Spin conditions in density-matrix bounds: HSiO with Si–O at 1.8 Å, (5e, 5o)

The model geometry is Cs, with these bond lengths in Å: Si–O 1.54; Si–H 1.54. Angle: H–Si–O 119°. From there Si–O is set to 1.8 Å, the pieces moving rigidly. H is the Coulomb Hamiltonian of 5 electrons in the 5 natural orbitals of a ²A′ CASSCF/cc-pVDZ solution, with 9 inner orbitals (8 a′, 1 a″) kept full. This finite model is defined by its integrals in double precision, and its lower bounds say nothing about the continuum.

Orbitals (Cs labels; main atomic weights):
1 (a′): σ(Si–O); O 2p 62%, Si 3s 19%
2 (a″): π(Si–O); O 2p 72%, Si 3p 27%
3 (a′): σ*(Si–O, Si–H); Si 3p 46%, Si 3s 26%
4 (a″): π*(Si–O); Si 3p 68%, O 2p 27%
5 (a′): σ*(Si–O); Si 3p 48%, O 2p 20%, non-valence 19%

The determinant Φ with occupations |22100⟩ and unpaired spins up lies at −364.2450 hartree. E is H's lowest doublet eigenvalue, in millihartree (mEh) from there, and −E will be called the correlation energy. How much does each way of imposing the spin tighten the lower bound, and can the bounds order the doublet and the quartet of this H?

Energy bounds are rounded outwards (lower ones down, upper ones up). The gaps and percentages that follow come from the printed numbers.

⟨H⟩ is linear in the one- and two-electron density matrices (the moments), so its minimum under conditions that every state obeys is a lower bound, here certified in interval arithmetic. The minimizing moments are called the optimum. With annihilators a, occupations n = a†a and their total N, ⟨B†B⟩ ≥ 0 for any linear combination B of monomials aa (D), a†a† (Q) or a†a (G). For aaa (T1) or a†aa (T2), the three-electron terms cancel in ⟨B†B + BB†⟩ ≥ 0. T2′ is ⟨B†B + CC†⟩ ≥ 0, where C is of type a†aa and B adds single annihilators to it.

Full CI (39 ²A′ functions) gives a state Ψ with the leading weights |22100⟩ 0.906, |20120⟩ 0.037, |11210⟩ 0.016, |11111⟩ 0.014, |02102⟩ 0.0061, |12101⟩ 0.0045 and occupations 1.939, 1.880, 1.016, 0.121, 0.044. Ψ proves E ≤ −101.238 and is numerically exact, so a lower bound's gap to that is its own slack. The lowest quartet (⁴A′, led by |21110⟩ 0.952, |11210⟩ 0.020) is at most 41.279 and the lowest sextet (⁶A′, led by |11111⟩ 1.00) is at most 482.6.

With only ⟨X(N − 5)⟩ = 0, for X = 1 or a†a, every spin is admitted. ⟨X(S_z − 1/2)⟩ = 0 admits every S ≥ 1/2. ⟨S²⟩ = 3/4 can also be put on spin-averaged moments. One can also fix ⟨S²⟩ together with any S_z of the doublet. In the top component, S_z = 1/2, which is Ψ's and has 3 ↑ and 2 ↓ electrons, ⟨S₋S₊⟩ = 3/4 − 1/2×3/2 = 0, so ⟨XS₊⟩ = 0 as well.

Lower bounds on E, with gaps over the correlation energy:
imposed | moments | DQG | DQG+T1 | DQG+T1+T2′ | seconds | ⟨S²⟩ at DQG
no spin | 106 | −114.56 (13%) | −106.57 (5.3%) | −102.859 (1.6%) | 0.1/0.1/0.4 | 0.66
S², averaged | 106 | −113.58 (12%) | −106.35 (5.0%) | −102.851 (1.6%) | 0.09/0.1/0.4 | 0.75
S_z = 1/2 alone | 249 | −107.43 (6.1%) | −104.07 (2.8%) | −101.729 (0.48%) | 0.2/0.3/1.3 | 0.75
S², S_z = 1/2, S₊ | 249 | −107.16 (5.8%) | −104.01 (2.7%) | −101.652 (0.41%) | 0.2/0.4/1.3 | 0.75

The top component closes 52% of the averaged DQG gap.

With S_z = 1/2 alone, the DQG optimum breaks ⟨XS₊⟩ = 0 for X = a†₃↓a₃↑.
term of XS₊ | Ψ | that optimum
a†₁↑a†₃↓a₃↑a₁↓ | −0.001 | −0.001
a†₂↑a†₃↓a₃↑a₂↓ | −0.002 | −0.001
n₃↓ − n₃↑n₃↓ | 0.005 | 0.013
a†₃↓a†₄↑a₄↓a₃↑ | 0.000 | 0.001
a†₃↓a†₅↑a₅↓a₃↑ | −0.002 | −0.005
sum | 0.000 | 0.007

Even in the top component, the DQG optimum violates T1, for example on orbitals 1 [σ(Si–O)], 2 [π(Si–O)] and 4 [π*(Si–O)]. Take B₁ = a₄↑a₂↓a₁↓ and B₂ = a₄↓a₂↓a₁↑ (braces are anticommutators).
rounded mean of | Ψ | DQG
{B₁†, B₁} = n₁↓n₂↓n₄↑ + (1−n₁↓)(1−n₂↓)(1−n₄↑) = 1 − n₁↓ − n₂↓ − n₄↑ + n₁↓n₂↓ + n₁↓n₄↑ + n₂↓n₄↑ | 0.0087 | 0.0052
{B₂†, B₂} = n₁↑n₂↓n₄↓ + (1−n₁↑)(1−n₂↓)(1−n₄↓) | 0.0041 | 0.0041
{B₁†, B₂} = [n₂↓ + (1−n₂↓)]a†₁↓a†₄↑a₄↓a₁↑ = a†₁↓a†₄↑a₄↓a₁↑ | 0.0049 | 0.0067
In the last column the cross term's size exceeds the Cauchy–Schwarz limit √(0.0052×0.0041) = 0.0046. For B = B₁ − B₂, ⟨B†B + BB†⟩ = 0.0052 + 0.0041 − 2×0.0067 = −0.0041, against 0.0030 in Ψ. Alone, this 2×2 block gives E ≥ −107.10, closing 1.0% of the gap.

There too, the DQG optimum violates T2, for example on orbitals 1 [σ(Si–O)], 2 [π(Si–O)], 3 [σ*(Si–O, Si–H)], 4 [π*(Si–O)] and 5 [σ*(Si–O)]. Take B₁ = a†₄↑a₅↓a₂↓, B₂ = a†₄↑a₃↓a₂↓ and B₃ = a†₂↑a₂↓a₁↓.
rounded mean of | Ψ | DQG
{B₁†, B₁} = n₂↓(1−n₄↑)n₅↓ + (1−n₂↓)n₄↑(1−n₅↓) = n₄↑ − n₂↓n₄↑ + n₂↓n₅↓ − n₄↑n₅↓ | 0.0514 | 0.0592
{B₂†, B₂} = n₂↓n₃↓(1−n₄↑) + (1−n₂↓)(1−n₃↓)n₄↑ | 0.0461 | 0.0530
{B₃†, B₃} = n₁↓(1−n₂↑)n₂↓ + (1−n₁↓)n₂↑(1−n₂↓) | 0.0088 | 0.0062
{B₁†, B₂} = [n₂↓(1−n₄↑) − (1−n₂↓)n₄↑]a†₅↓a₃↓ = (n₂↓ − n₄↑)a†₅↓a₃↓ | −0.0037 | −0.0041
{B₁†, B₃} = −[n₂↓ + (1−n₂↓)]a†₂↑a†₅↓a₄↑a₁↓ = −a†₂↑a†₅↓a₄↑a₁↓ | −0.0124 | −0.0144
{B₂†, B₃} = −[n₂↓ + (1−n₂↓)]a†₂↑a†₃↓a₄↑a₁↓ = −a†₂↑a†₃↓a₄↑a₁↓ | 0.0158 | 0.0186
For B = B₁ − B₂ + 3B₃, the last column gives ⟨B†B + BB†⟩ = 0.0592 + 0.0530 + 9×0.0062 + 2×0.0041 − 6×0.0144 − 6×0.0186 = −0.0218, against 0.0149 in Ψ. Alone, this 3×3 block gives E ≥ −107.12, closing 0.7% of the gap.

With averaged moments, the DQG optimum violates T1, for example on orbitals 2 [π(Si–O)], 3 [σ*(Si–O, Si–H)] and 4 [π*(Si–O)]. Take B₁ = a₄↑a₃↑a₂↓ and B₂ = a₄↑a₃↓a₂↑.
rounded mean of | averaged Ψ | DQG
{B₁†, B₁} = n₂↓n₃↑n₄↑ + (1−n₂↓)(1−n₃↑)(1−n₄↑) = 1 − n₂↓ − n₃↑ − n₄↑ + n₂↓n₃↑ + n₂↓n₄↑ + n₃↑n₄↑ | 0.017 | 0.002
{B₂†, B₂} = n₂↑n₃↓n₄↑ + (1−n₂↑)(1−n₃↓)(1−n₄↑) | 0.004 | −0.005
{B₁†, B₂} = [n₄↑ + (1−n₄↑)]a†₂↓a†₃↑a₃↓a₂↑ = a†₂↓a†₃↑a₃↓a₂↑ | −0.002 | 0.019
The last column's −0.005 for B₂ is already impossible, and the cross term makes it worse. For B = B₁ − B₂, ⟨B†B + BB†⟩ = 0.002 − 0.005 − 2×0.019 = −0.041, against 0.025 in the averaged Ψ.

The quartet is bounded with averaged moments and ⟨S²⟩ = 15/4. With the top component's bounds and the two trial energies, that encloses its height above the doublet.
conditions | quartet ≥ | at least | at most
DQG | 30.45 | 30.45 − (−101.238) = 131.688 | 41.279 − (−107.16) = 148.439
DQG+T1 | 39.913 | 39.913 − (−101.238) = 141.151 | 41.279 − (−104.01) = 145.289
DQG+T1+T2′ | 40.883 | 40.883 − (−101.238) = 142.121 | 41.279 − (−101.652) = 142.931
DQG proves that the doublet is the lower of the two in these orbitals, and the last rung pins the splitting to a width of 0.810, or 0.57% of the trial energies' difference.